The lowest band of a two-dimensional electron in a reversing magnetic field

H = −∂²/∂x² + (−i∂/∂y − A(x))² + V(x) acts in the continuum plane. The field B = A′ is −2 for x < 0, 0 for 0 < x < 1, −0.5 for 1 < x < 2 and 1 for x > 2, and A(0) = 0. V is 0.5 for 0 < x < 1, and otherwise 0. Enclose E, the bottom of the spectrum.

Bounds are rounded outwards (lower ones down, upper ones up), and the least values of G and the parabolas' minima are rounded down. Gaps come from the printed numbers.

Here A = −2x, 0, −½x + 0.5 and x − 2.5 in turn. For ψ = e^(iky)f(x), the potential for f is (A − k)² + V, with lowest level E(k). The commutator of the two velocities gives H ≥ −B + V ≥ −1. Dropping the field altogether gives 0.

From above, take f = 27 + 12x − 4x² on −1.5 < x < 4.5, and 0 elsewhere.
x | ∫f² | ∫f′² | ∫Af² | ∫A²f²
−1.5 to 0 | 4293/10 | 504 | 7047/20 | 31347/70
0 to 1 | 5041/5 | 208/3 | 0 | 0
1 to 2 | 6361/5 | 16/3 | −6361/20 | 14787/140
2 to 4.5 | 2875/2 | 1720/3 | 8375/24 | 80375/168
The best k is ⟨A⟩ ≈ 0.0924, with energy 0.2778 + 0.2488 − 0.0085 + 0.1216 (the last from V), so E ≤ 0.640.

At k = 0, for any continuous F, expanding ∫(f′ + Ff)² ≥ 0 bounds E(k) by the least of G = F′ − F² + A² + V.
x | F | G | least
below 0 | −0.68 + 1.4x | 0.9376 + 1.904x + 2.04x² | 0.493
0 to 0.25 | −0.68 + 0.44x | 0.4776 + 0.5984x − 0.1936x² | 0.477
0.25 to 0.5 | −0.65 + 0.32x | 0.3975 + 0.416x − 0.1024x² | 0.495
0.5 to 0.75 | −0.61 + 0.24x | 0.3679 + 0.2928x − 0.0576x² | 0.499
0.75 to 1 | −0.55 + 0.16x | 0.3575 + 0.176x − 0.0256x² | 0.475
1 to 1.25 | −1.03 + 0.64x | −0.1709 + 0.8184x − 0.1596x² | 0.487
1.25 to 1.5 | −0.88 + 0.52x | −0.0044 + 0.4152x − 0.0204x² | 0.482
1.5 to 1.75 | −0.76 + 0.44x | 0.1124 + 0.1688x + 0.0564x² | 0.492
1.75 to 2 | −0.55 + 0.32x | 0.2675 − 0.148x + 0.1476x² | 0.460
2 to 2.25 | −0.79 + 0.44x | 6.0659 − 4.3048x + 0.8064x² | 0.462
2.25 to 2.5 | −1.15 + 0.6x | 5.5275 − 3.62x + 0.64x² | 0.477
2.5 to 2.75 | −1.35 + 0.68x | 5.1075 − 3.164x + 0.5376x² | 0.472
2.75 to 3 | −1.46 + 0.72x | 4.8384 − 2.8976x + 0.4816x² | 0.480
3 to 3.25 | −1.46 + 0.72x | 4.8384 − 2.8976x + 0.4816x² | 0.479
3.25 to 3.5 | −1.33 + 0.68x | 5.1611 − 3.1912x + 0.5376x² | 0.468
above 3.5 | −2.1 + 0.9x | 2.74 − 1.22x + 0.19x² | 0.797
So E(0) ≥ 0.460, against an uncertified estimate of 0.543.

Outside −4.5 ≤ k ≤ 4, |A − k| ≥ 4 for 0 ≤ x ≤ 2. Any zero of A − k then has 2.5 magnetic lengths of uniform field on each side. Cut out with Neumann ends, that oscillator starts above 0.98|B|, and the potential is higher everywhere else, so E(k) ≥ 0.98. In between, E(k) − k² is a minimum of functions linear in k, so it's concave and lies above its chords. Fine step potentials bound E(k) at each node:
k | E(k) ≥ | parabola below E back to the last node (rounded) | its minimum
−4.5 | 19.209 | – | –
−1 | 1.373 | k² + 0.4040k + 0.7770 | 1.373 at −1
−0.2 | 0.570 | k² + 0.1963k + 0.5693 | 0.570 at −0.2
0 | 0.543 | k² + 0.0650k + 0.5430 | 0.541 at −0.03
0.3 | 0.612 | k² − 0.0700k + 0.5430 | 0.541 at 0.04
1 | 0.944 | k² − 0.8257k + 0.7697 | 0.599 at 0.41
1.7 | 0.998 | k² − 2.62286k + 2.56686 | 0.847 at 1.31
2.5 | 0.999 | k² − 4.1988k + 5.2459 | 0.838 at 2.10
3.2 | 0.999 | k² − 5.7000k + 8.9990 | 0.876 at 2.85
4 | 0.999 | k² − 7.2000k + 13.7990 | 0.839 at 3.60
The weakest stretch, 0 to 0.3, gives E ≥ 0.541.

Finite elements at k = −0.013 give E ≤ 0.543336. Adding nodes where the bound is weakest, with each E(k) bounded to five places:
nodes | weakest k | lower | gap/max abs(B) | seconds
2 | 0.82 | −9.2 | 4.9 | 0.8
4 | −0.09 | −0.25 | 0.40 | 1
7 | 0.30 | 0.453 | 0.045 | 2
11 | −0.03 | 0.54245 | 4.4e-4 | 4
13 | −0.02 | 0.543267 | 3.5e-5 | 4
With 13 nodes, the parabolas stay above the unrounded upper bound outside [−0.04, 0], so any minimizing k lies there.

At k = −0.013, ⟨x⟩ ≈ 1.69, ⟨(A − k)²⟩ ≈ 0.161 and E″ ≈ 1.5, and the regions hold 0.0429, 0.1965, 0.3745 and 0.3861 of the state (uncertified). The band dips at least 0.456 below the bulk Landau level 1.